Closing an energy window from both sides: 7 electrons in 8 orbitals of CoCl(CO)⁻

CoCl(CO)⁻, linear at the metal. It lies along z. Bond lengths in Å: C–O 1.15. We keep 7 electrons in 8 localized ROHF/def2-SVP orbitals of the doublet, and freeze the other 52. Filled in the mean field: 1 = sp(C), 2 = πx(C–O), 3 = πy(C–O). Half filled: 4 = dx²−y²(Co). Empty: 5 = πx*(C–O), 6 = πy*(C–O), 7 = outer px(O), 8 = outer py(O). Outer orbitals lie beyond the valence shells.

H = Σ h_pq E_pq + ½ Σ (pq|rs)(E_pq E_rs − δ_qr E_ps), where E_pq = a_p†a_q + b_p†b_q, and a and b annihilate up and down electrons. Our bounds are for this finite model, defined by these rounded integrals, with h_pq = h_qp, (pq|rs) = (qp|rs) = (rs|pq) and all others zero. Repulsion integrals under 8 were replaced by their mean field. All energies are in millihartree.
h11 = −2985, h22 = −3213, h33 = −3213, h44 = −1844, h55 = −2710, h66 = −2710, h77 = −1527, h88 = −1527, h25 = 95, h27 = 422, h36 = 95, h38 = 422, h57 = −154, h68 = −154
(11|11) = 662, (11|22) = 358, (11|33) = 358, (11|44) = 368, (11|55) = 506, (11|66) = 506, (11|77) = 315, (11|88) = 315, (22|22) = 654, (22|33) = 597, (22|44) = 195, (22|55) = 498, (22|66) = 467, (22|77) = 568, (22|88) = 526, (33|33) = 654, (33|44) = 195, (33|55) = 467, (33|66) = 498, (33|77) = 526, (33|88) = 568, (44|44) = 956, (44|55) = 304, (44|66) = 304, (44|77) = 193, (44|88) = 193, (55|55) = 542, (55|66) = 499, (55|77) = 426, (55|88) = 404, (66|66) = 542, (66|77) = 404, (66|88) = 426, (77|77) = 537, (77|88) = 491, (88|88) = 537
(12|12) = 13, (13|13) = 13, (15|15) = 65, (16|16) = 65, (17|17) = 11, (18|18) = 11, (23|23) = 28, (25|25) = 125, (26|26) = 12, (27|27) = 104, (28|28) = 12, (35|35) = 12, (36|36) = 125, (37|37) = 12, (38|38) = 104, (56|56) = 22, (57|57) = 65, (68|68) = 65, (78|78) = 23
(11|25) = 96, (11|27) = −34, (11|36) = 96, (11|38) = −34, (11|57) = −42, (11|68) = −42, (22|25) = −116, (22|27) = −123, (22|36) = −99, (22|38) = −113, (22|57) = 114, (22|68) = 100, (33|25) = −99, (33|27) = −113, (33|36) = −116, (33|38) = −123, (33|57) = 100, (33|68) = 114, (44|25) = 44, (44|27) = −14, (44|36) = 44, (44|38) = −14, (44|57) = −38, (44|68) = −38, (55|25) = 26, (55|27) = −75, (55|36) = 18, (55|38) = −68, (55|57) = 26, (55|68) = 25, (66|25) = 18, (66|27) = −68, (66|36) = 26, (66|38) = −75, (66|57) = 25, (66|68) = 26, (77|25) = −117, (77|27) = −105, (77|36) = −101, (77|38) = −99, (77|57) = 100, (77|68) = 90, (88|25) = −101, (88|27) = −99, (88|36) = −117, (88|38) = −105, (88|57) = 90, (88|68) = 100
(12|15) = 28, (12|17) = −9, (13|16) = 28, (13|18) = −9, (15|17) = −21, (16|18) = −21, (23|26) = −9, (23|35) = −9, (23|56) = 15, (23|78) = 21, (25|27) = 65, (25|36) = 101, (25|38) = 53, (25|57) = −71, (25|68) = −61, (26|35) = 12, (26|78) = −8, (27|36) = 53, (27|38) = 79, (27|57) = −64, (27|68) = −52, (28|37) = 12, (35|78) = −8, (36|38) = 65, (36|57) = −61, (36|68) = −71, (38|57) = −52, (38|68) = −64, (56|78) = 11, (57|68) = 54

We want a narrow window on the energy E of the lowest doublet. Is the lower bound or the trial state more at fault? The variational 2-RDM (two-electron reduced density matrix) lower bound, or bootstrap, is a semidefinite program. Its unknowns are the one- and two-body moments (expectation values), and it minimizes ⟨H⟩ under conditions that the true state meets. The moments that it finds, the minimizer, need not be those of any state. They can be taken real, and averaged over spin rotations and the changes of orbitals' signs that leave H unchanged. For an open shell, averaging over rotations makes the program smaller but the bound weaker. We start with the sum rules ⟨N⟩ = 7, ⟨E_pq N⟩ = 7⟨E_pq⟩ and ⟨S²⟩ = ¾, and with ⟨O†O⟩ ≥ 0 for every O that removes two electrons (the P condition), adds two (Q) or moves one (G). At each step we try further conditions, going on to larger ones, up to a limit, if none gains much. We shortlist them by their results, and from that list keep the cheapest that gains at least nine tenths as much as the best. We then try some larger trial states, and take the smallest that would gain more than that condition did. As if full CI were out of reach, we allow at most 1999 coefficients.

For orbital 1, say, α1 = a1†a1, β1 = b1†b1, α1′ = 1 − α1, n1 = E11, m1 = 2 − n1, q1 = n1 − 1, S1 is its spin, and z1 and s1 project on zero and single occupation. A configuration lists the number of electrons in each orbital. The upper bound comes from a cheap configuration-interaction (CI) trial state, here CI in the configurations 22210000, 21111100, 20212000, 22010200, 21110011, 21110110 and 21111001, at −12093.779. Its main configurations, with their weights rounded down, are 22210000 96.8%, 21111100 1.2%, 20212000 0.71%, 22010200 0.71%, 21110011 0.18%, 21110110 0.15%. We start from the minimizer's likeliest configuration, and add others, now and later, in order of their gains in perturbation theory. Numbers are computed in floating point unless they are called proved. Proved bounds are rounded outwards. Unproved energies and gains can be off by 1 in their last digit, as we round them so that they add up. Working uses the printed numbers, an expectation value given without working uses the unrounded moments, and a 0 may be a small number rounded.

Step 1. P, Q and G give −12127.848, which leaves a gap of 34.069. We show a few of the moments, rounded, in units of 10⁻⁴. We mostly pick ones that differ a lot from the trial state's, or that a test below depends on.
moment | meaning | trial state | minimizer
m1 | holes in sp(C) | 0 | 240
n5 | electrons in πx*(C–O) | 282 | 557
z1 | sp(C) empty | 0 | 114
m3n6 | holes in πy(C–O) times electrons in πy*(C–O) | 426 | 797
m3n8 | holes in πy(C–O) times electrons in outer py(O) | 33 | 128
S1·S2 | spin correlation of sp(C) and πx(C–O) | 0 | −17
E51² | a pair from sp(C) to πx*(C–O) | 0 | −1384
Against the trial state, the minimizer changes the terms of H that move no electrons by +39.47. Among the others, it saves most on moving a pair from sp(C) to πx*(C–O) (−8.99), then a pair from sp(C) to πy*(C–O) (−8.99), then two electrons from πx(C–O) and πy(C–O) to πx*(C–O) and πy*(C–O) (−8.65).

Erdahl's T1 condition is ⟨O†O + OO†⟩ ≥ 0 for any sum O of products of three annihilators. The three-body terms cancel. T2 is like T1, but for products of a creator followed by two annihilators. The negative eigenvalues of the whole T1 matrix, over spin orbitals, add up to −1579 in those units, with most weight on products of the orbitals 156 (10%), 257 (5%), 368 (5%) and 235 (5%). Those of T2 add up to −7843, led by 1†23 (5%), 2†16 (4%), 3†15 (4%) and 2†15 (3%).

To find the numbered tests, we scan thousands of simple inequalities at the minimizer, and pick a few that it breaks, favouring short ones with a large estimated gain.

(1) The spin of sp(C) can't pair fully with πx(C–O) and πy(C–O) at once. They have spin j ≤ 1, and its product with a spin ½ is at least −(j + 1)/2. So S1·(S2 + S3) ≥ −s1.
⟨s1 + S1·S2 + S1·S3⟩ = 11 + (−17) + (−17) = −23, which is impossible. The trial state gives 0.

(2) X = α6 + α8 − α3′ takes integer values, so X(X − 1) ≥ 0.
⟨½X(X − 1)⟩ = ⟨α3′ − α3′α6 − α3′α8 + α6α8⟩ = 256 − 240 − 39 + 7 = −16, which is impossible. The trial state gives 2.

Braces limit O to some orbitals. Three sets in braces give the orbitals for each of O's three factors. We can ask that a few orbitals have a positive reduced density matrix, with only the electron numbers and spins that the other orbitals can complete. Its higher moments are new unknowns, shared with any other condition on those orbitals.
A condition's cost is its number of Lagrange multipliers: one for an equation or inequality, and r(r + 1)/2 for each spin block with r rows, which makes 6304 for P, Q and G. Its least eigenvalue is that of its matrix at the current minimizer, in the moments' units, with a row for each distinct product of operators. Its gain is the rise in the bound when we add it and solve again. A density matrix has a row for each allowed state. Higher moments are chosen to make the least eigenvalue as large as possible, even where kept conditions share them.
To search for good orbitals for a type of condition, we estimate the gains of many choices, solve with up to three of the most promising, and list the best. Other candidates may just take the orbitals of a numbered test. In all we solve with 8 conditions, and list 6.
condition | cost | least eigenvalue | gain
(2) alone | 1 | – | 0.263
T2 on {1,5} | 39 | −22 | 0.088
density matrix of {3,6,8} | 105 | −1.0 | 0.467
(1) for every choice of orbitals | 168 | – | 0.090
T1 on {2,3,5,6,8} | 875 | −42 | 0.880
T1 on {2,3}{2,3,5,6}{2,3,5,7,8} | 925 | −39 | 1.532
We keep T1 on {2,3}{2,3,5,6}{2,3,5,7,8}, and the gap falls to 32.537.

We can also lower the upper bound. The trial state has 23 coefficients, one for each spin-adapted configuration, and we try some with more.
trial state | coefficients | fall in energy
CI with at most one singly occupied orbital | 280 | −16.187
multireference CISD (up to two electrons moved from 22210000 or 21111100) | 947 | 26.140
multireference CISD (up to two electrons moved from 22210000, 21111100 or 20212000) | 1024 | 26.405
CI with at most three singly occupied orbitals | 1400 | −3.576
We move to multireference CISD (up to two electrons moved from 22210000 or 21111100), at −12119.919, and the gap falls to 6.397.

Step 2.
moment | meaning | trial state | minimizer
z1 | sp(C) empty | 75 | 102
m1m2 | holes in sp(C) times holes in πx(C–O) | 3 | 133
m1m3 | holes in sp(C) times holes in πy(C–O) | 3 | 134
S1·S6 | spin correlation of sp(C) and πy*(C–O) | 0 | 18
E52² | a pair from πx(C–O) to πx*(C–O) | −1847 | −2105

The negative eigenvalues of T1 add up to −606, led by 156 (14%), 238 (10%), 237 (10%) and 366 (4%). Those of T2 add up to −3359, led by 3†15 (3%), 2†16 (3%), 1†16 (3%) and 1†15 (3%).

(3) The spin of πy*(C–O) can couple to sp(C) only while that holds one electron, and S1·S6 is −¾ in a singlet and ¼ in a triplet. So S1·S6 ≤ ¼ s1.
⟨¼ s1 − S1·S6⟩ = ¼(9) − 18 = −15.75, which is impossible. The trial state gives 0.

(4) W = S1·S2 − S1·S6 vanishes unless sp(C) has an unpaired electron. If only orbital 2 has one too, W ≥ −¾, and if only 6 has, W ≥ −¼. If both have, W is 0 in the quartet and ±½√3 in the doublets. So, rounding down, W ≥ −⅞ s1.
⟨⅞ s1 + S1·S2 − S1·S6⟩ = ⅞(9) + (−18) − 18 ≈ −28.1, which is impossible. The trial state gives 0.

Three-positivity is ⟨O†O⟩ ≥ 0 for every O with terms of degree one and three, with the three-body moments as new unknowns.
We solve with 15 conditions, and list 9. From a long list like this one we also drop some at random, but never the best of all.
condition | cost | least eigenvalue | gain
(4) alone | 1 | – | 0.172
density matrix of {1,6} | 15 | −8.1 | 0.077
(4) for every choice of orbitals | 336 | – | 0.233
T1 on {2,5}{2,5,7}{3,6,8} | 345 | −11 | 0.595
T1 on {2,3,5,6,8} | 875 | −11 | 0.333
T1 on {2,3,5,6,7} | 875 | −11 | 0.339
three-positivity on {1,5,6} | 1094 | −14 | 0.243
density matrices of {1,2,3,6} and {1,3,5,6} | 1888 | −0.58 | 0.412
T1 on {2,3,5,6,7,8} | 2695 | −13 | 1.159
We keep T1 on {2,3,5,6,7,8}, and the gap falls to 5.238.

trial state | coefficients | fall in energy
the same CI with 02012200, 00212200, 20010220 and 20012002 added | 951 | 0.419
CISDT (up to three electrons moved from 22210000) | 984 | −0.976
multireference CISD (up to two electrons moved from 22210000, 21111100 or 20212000) | 1024 | 0.265
CISDTQ (up to four electrons moved from 22210000) | 1835 | 0.725
The condition gained more, so the trial state stays.

Step 3.
moment | meaning | trial state | minimizer
z1 | sp(C) empty | 75 | 98
S1·S2 | spin correlation of sp(C) and πx(C–O) | 0 | −13
S2·S4 | spin correlation of πx(C–O) and dx²−y²(Co) | 0 | 31
S3·S4 | spin correlation of πy(C–O) and dx²−y²(Co) | 0 | 31
E52² | a pair from πx(C–O) to πx*(C–O) | −1847 | −2077
Against the trial state, the minimizer changes the terms of H that move no electrons by +8.84. Among the others, it saves most on moving a pair from πx(C–O) to πx*(C–O) (−2.88), then a pair from πy(C–O) to πy*(C–O) (−2.88), then two electrons from πx(C–O) and πy(C–O) to outer px(O) and outer py(O) (−2.08).

The negative eigenvalues of T1 add up to −303, led by 156 (14%), 255 (7%), 366 (7%) and 144 (6%). Those of T2 add up to −2388, led by 1†15 (3%), 1†16 (3%), 2†16 (2%) and 3†15 (2%).

(5) The spin of sp(C) can't pair fully with πx(C–O), πy(C–O), outer px(O) and outer py(O) at once. They have spin j ≤ 2. So S1·(S2 + S3 + S7 + S8) ≥ −(3/2) s1.
⟨(3/2) s1 + S1·S2 + S1·S3 + S1·S7 + S1·S8⟩ = (3/2)(5) + (−13) + (−13) + 1 + 1 = −16.5, which is impossible. The trial state gives 0.

(6) W = S1·S3 − S1·S5 vanishes unless sp(C) has an unpaired electron. If only orbital 3 has one too, W ≥ −¾, and if only 5 has, W ≥ −¼. If both have, W is 0 in the quartet and ±½√3 in the doublets. So, rounding down, W ≥ −⅞ s1.
⟨⅞ s1 + S1·S3 − S1·S5⟩ = ⅞(5) + (−13) − 14 ≈ −22.6, which is impossible. The trial state gives 0.

Doublet or quartet limits O to that spin.
We solve with 14 conditions, and list 9.
condition | cost | least eigenvalue | gain
(5) alone | 1 | – | 0.115
density matrix of {1,3,5} | 105 | −1.6 | 0.144
T1 on {2,5}{2,5,7}{3,6,8} | 345 | 0 | 0.000
T2 on {1,5,6} | 423 | −18 | 0.184
density matrix of {1,3,5,6} | 944 | −0.44 | 0.317
T1 on {1,2,3}{2,3,5,6}{1,3,5,6,7,8} | 3487 | −18 | 0.539
doublet T1 on {1,2,3,6}{1,2,3,5,6}{2,3,5,6,7,8} | 3916 | −22 | 0.576
doublet T1 on {1,2,3,5,6,7,8} | 6328 | −29 | 0.824
T1 on {1,2,3,5,6,7,8} | 6958 | −29 | 0.833
The last addition has cut the gain of T1 on {2,5}{2,5,7}{3,6,8} from 0.595 to 0.000. We keep doublet T1 on {1,2,3,5,6,7,8}, and the gap falls to 4.414.

trial state | coefficients | fall in energy
the same CI with 02012200, 00212200, 20010220 and 20012002 added | 951 | 0.419
the same CI with 02012200, 00212200, 20010220, 20012002, 00212020, 02010202, 01112011 and 01110211 added | 963 | 0.541
multireference CISD (up to two electrons moved from 22210000, 21111100 or 20212000) | 1024 | 0.265
CISDTQ (up to four electrons moved from 22210000) | 1835 | 0.725
The condition gained more, so the trial state stays.

Step 4. The unit is now 10⁻⁵.
moment | meaning | trial state | minimizer
z1 | sp(C) empty | 748 | 911
S1·S5 | spin correlation of sp(C) and πx*(C–O) | 0 | 59
S2·S4 | spin correlation of πx(C–O) and dx²−y²(Co) | 0 | 119
S3·S4 | spin correlation of πy(C–O) and dx²−y²(Co) | 0 | 120
E52² | a pair from πx(C–O) to πx*(C–O) | −18467 | −20324

The negative eigenvalues of T1 add up to −568, led by 144 (38%), 445 (11%), 446 (11%) and 447 (7%). Those of T2 add up to −12019, led by 2†25 (3%), 3†36 (3%), 2†23 (3%) and 3†23 (3%).

(7) X = β1′ + β5 − α1′ takes integer values, so X(X − 1) ≥ 0.
⟨½X(X − 1)⟩ = ⟨α1′ − α1′β1′ − α1′β5 + β1′β5⟩ = 916 − 911 − 495 + 456 = −34, which is impossible. The trial state gives 0.

We solve with 13 conditions, and list 9.
condition | cost | least eigenvalue | gain
density matrix of {1,5} | 15 | −28 | 0.043
doublet T1 on {4}{4}{1,2,5,6,7,8} | 21 | −108 | 0.153
(7) for every choice of orbitals | 56 | – | 0.078
T1 on {1,4}{2,3,4,5,6}{2,3,4,7,8} | 3378 | −108 | 0.168
T1 on {1,2,3,5,6,7,8} | 6958 | −19 | 0.009
T1 on {1,3,4,5,6,7,8} | 6958 | −108 | 0.153
all of T1 | 15792 | −108 | 0.168
T2 on {2,3,5,6,7,8} | 27531 | −156 | 1.145
T2 on {1,2,3,5,6,7,8}†{2,3,5,6}{1,2,3,5,6,7} | 30051 | −148 | 0.838
We keep T2 on {2,3,5,6,7,8}, and the gap falls to 3.269.

trial state | coefficients | fall in energy
the same CI with 02012200, 00212200, 20010220 and 20012002 added | 951 | 0.419
the same CI with 02012200, 00212200, 20010220, 20012002, 00212020, 02010202, 01112011 and 01110211 added | 963 | 0.541
multireference CISD (up to two electrons moved from 22210000, 21111100 or 20212000) | 1024 | 0.265
CISDTQ (up to four electrons moved from 22210000) | 1835 | 0.725
The condition gained more, so the trial state stays.

Step 5. The unit is now 10⁻⁴.
moment | meaning | trial state | minimizer
n5 | electrons in πx*(C–O) | 473 | 531
n6 | electrons in πy*(C–O) | 473 | 531
q4 | excess electrons in dx²−y²(Co) | 0 | −10
m1q4 | holes in sp(C) times excess electrons in dx²−y²(Co) | 0 | 49
E52² | a pair from πx(C–O) to πx*(C–O) | −1847 | −1964
Against the trial state, the minimizer changes the terms of H that move no electrons by +6.37. Among the others, it saves most on moving a pair from πx(C–O) to πx*(C–O) (−1.46), then a pair from πy(C–O) to πy*(C–O) (−1.46), then two electrons from πx(C–O) and πy(C–O) to πx*(C–O) and πy*(C–O) (−1.38).

The negative eigenvalues of T1 add up to −49, led by 144 (100%). Those of T2 add up to −425, led by 1†14 (7%), 1†15 (5%), 1†16 (5%) and 1†12 (4%).

(8) This tests a diagonal element of T1 on sp(C) and dx²−y²(Co), with u = a1a4b4, writing (u,v) for ⟨u†v + vu†⟩.
(u,u) = ⟨α1α4β4 + α1′α4′β4′⟩ = ⟨α1′ − α1′α4 − α1′β4 + α4β4⟩ = 94 − 63 − 56 + 0 = −25, which is impossible. The trial state gives 0.

We solve with 7 conditions, and list 6.
condition | cost | least eigenvalue | gain
(8) for every choice of orbitals | 56 | – | 0.323
T1 on {1,2,3,4,5,7,8} | 6958 | −25 | 0.274
T1 on {1,3,4,5,6,7,8} | 6958 | −25 | 0.331
doublet T1 | 14196 | −25 | 0.336
T2 on {1,2,4,5,6,7} | 27531 | −16 | 0.305
T2 on {1,2,3,5,6,7,8}†{2,3,5,6}{1,2,3,5,6,7} | 30051 | −7.8 | 0.140
The last addition has raised the gain of T1 on {1,3,4,5,6,7,8} from 0.153 to 0.331. We keep (8) for every choice of orbitals, and the gap falls to 2.946.

trial state | coefficients | fall in energy
the same CI with 02012200, 00212200, 20010220 and 20012002 added | 951 | 0.419
the same CI with 02012200, 00212200, 20010220, 20012002, 00212020, 02010202, 01112011 and 01110211 added | 963 | 0.541
multireference CISD (up to two electrons moved from 22210000, 21111100 or 20212000) | 1024 | 0.265
CISDTQ (up to four electrons moved from 22210000) | 1835 | 0.725
We move to the same CI with 02012200, 00212200, 20010220 and 20012002 added, at −12120.338, and the gap falls to 2.527.

Step 6.
moment | meaning | trial state | minimizer
n5 | electrons in πx*(C–O) | 482 | 525
n6 | electrons in πy*(C–O) | 482 | 525
z1 | sp(C) empty | 78 | 89
S1·S6 | spin correlation of sp(C) and πy*(C–O) | 0 | 4
E52E63 | electrons from πx(C–O) to πx*(C–O) and from πy(C–O) to πy*(C–O) | −2443 | −2516

The negative eigenvalues of T1 add up to −4, led by 445 (45%), 446 (45%), 447 (3%) and 448 (3%). Those of T2 add up to −342, led by 1†14 (7%), 1†15 (6%), 1†16 (6%) and 1†12 (5%).

(9) W = S1·S2 − 3 S1·S6 vanishes unless sp(C) has an unpaired electron. If only orbital 2 has one too, W ≥ −¾, and if only 6 has, W ≥ −¾. If both have, W is −½ in the quartet and ½ ± ½√13 in the doublets. So, rounding down, W ≥ −(11/8) s1.
⟨(11/8) s1 + S1·S2 − 3 S1·S6⟩ = (11/8)(1) + (−4) − 3(4) ≈ −14.6, which is impossible. The trial state gives 0.

We solve with 7 conditions, and list 5.
condition | cost | least eigenvalue | gain
density matrix of {1,2,6} | 105 | −0.46 | 0.030
density matrix of {1,2,5,6} | 944 | −0.15 | 0.072
three-positivity on {1,2,5,6} | 5732 | −3.5 | 0.067
doublet T1 | 14196 | −1.0 | 0.013
T2 on {1,2,3,5,6,7} | 27531 | −7.8 | 0.177
We keep T2 on {1,2,3,5,6,7}, and the gap falls to 2.350.

trial state | coefficients | fall in energy
the same CI with 00212020, 02010202, 01112011 and 01110211 added | 963 | 0.122
the same CI with 00212020, 02010202, 01112011, 01110211, 20010121, 20011012, 02011210 and 00212101 added | 971 | 0.198
CISDTQ (up to four electrons moved from 22210000) | 1835 | 0.306
We move to the same CI with 00212020, 02010202, 01112011, 01110211, 20010121, 20011012, 02011210 and 00212101 added, at −12120.536, and the gap falls to 2.152.

We stop here, as the conditions' gains have become small next to their total so far.

T2′ extends T2 by letting each of its two squares add its own single annihilators, on any of the same orbitals, to O.
These six additions cost 65066. Leaving out each addition in turn would lose 0.000, 0.001, 0.060, 0.836, 0.264 and 0.177. So T1 on {2,3}{2,3,5,6}{2,3,5,7,8} could now be dropped. For comparison, with the last trial state, P, Q and G would leave 3.629 with all of T1 at a cost of 15792, or 0.320 with all of T2′ at a cost of 164856.

For the member of the multiplet with Sz = S, which S₊ annihilates, instead of the average over rotations, P, Q and G alone would cost 18200 and leave an energy gap of 7.026.

For the conditions that we kept, the Lagrange multipliers write H as a constant plus terms with nonnegative expectation values (a sum-of-squares certificate, too long to print). Rounding them and the trial state, checking in exact arithmetic and rounding the result outwards proves −12122.689 ≤ E ≤ −12120.536.
Evaluating the certificate in the trial state shows where the remaining gap is, rounded so as to add up: 0.155 in P, 0.067 in Q, 0.769 in G, 0.020 in T1 on {2,3,5,6,7,8}, 0.374 in doublet T1 on {1,2,3,5,6,7,8}, 0.540 in T2 on {2,3,5,6,7,8} and 0.227 in T2 on {1,2,3,5,6,7}. The other conditions have under 0.001 each. Full CI, which is affordable here, gives −12120.659, so 0.123 of the gap is the trial state's own error.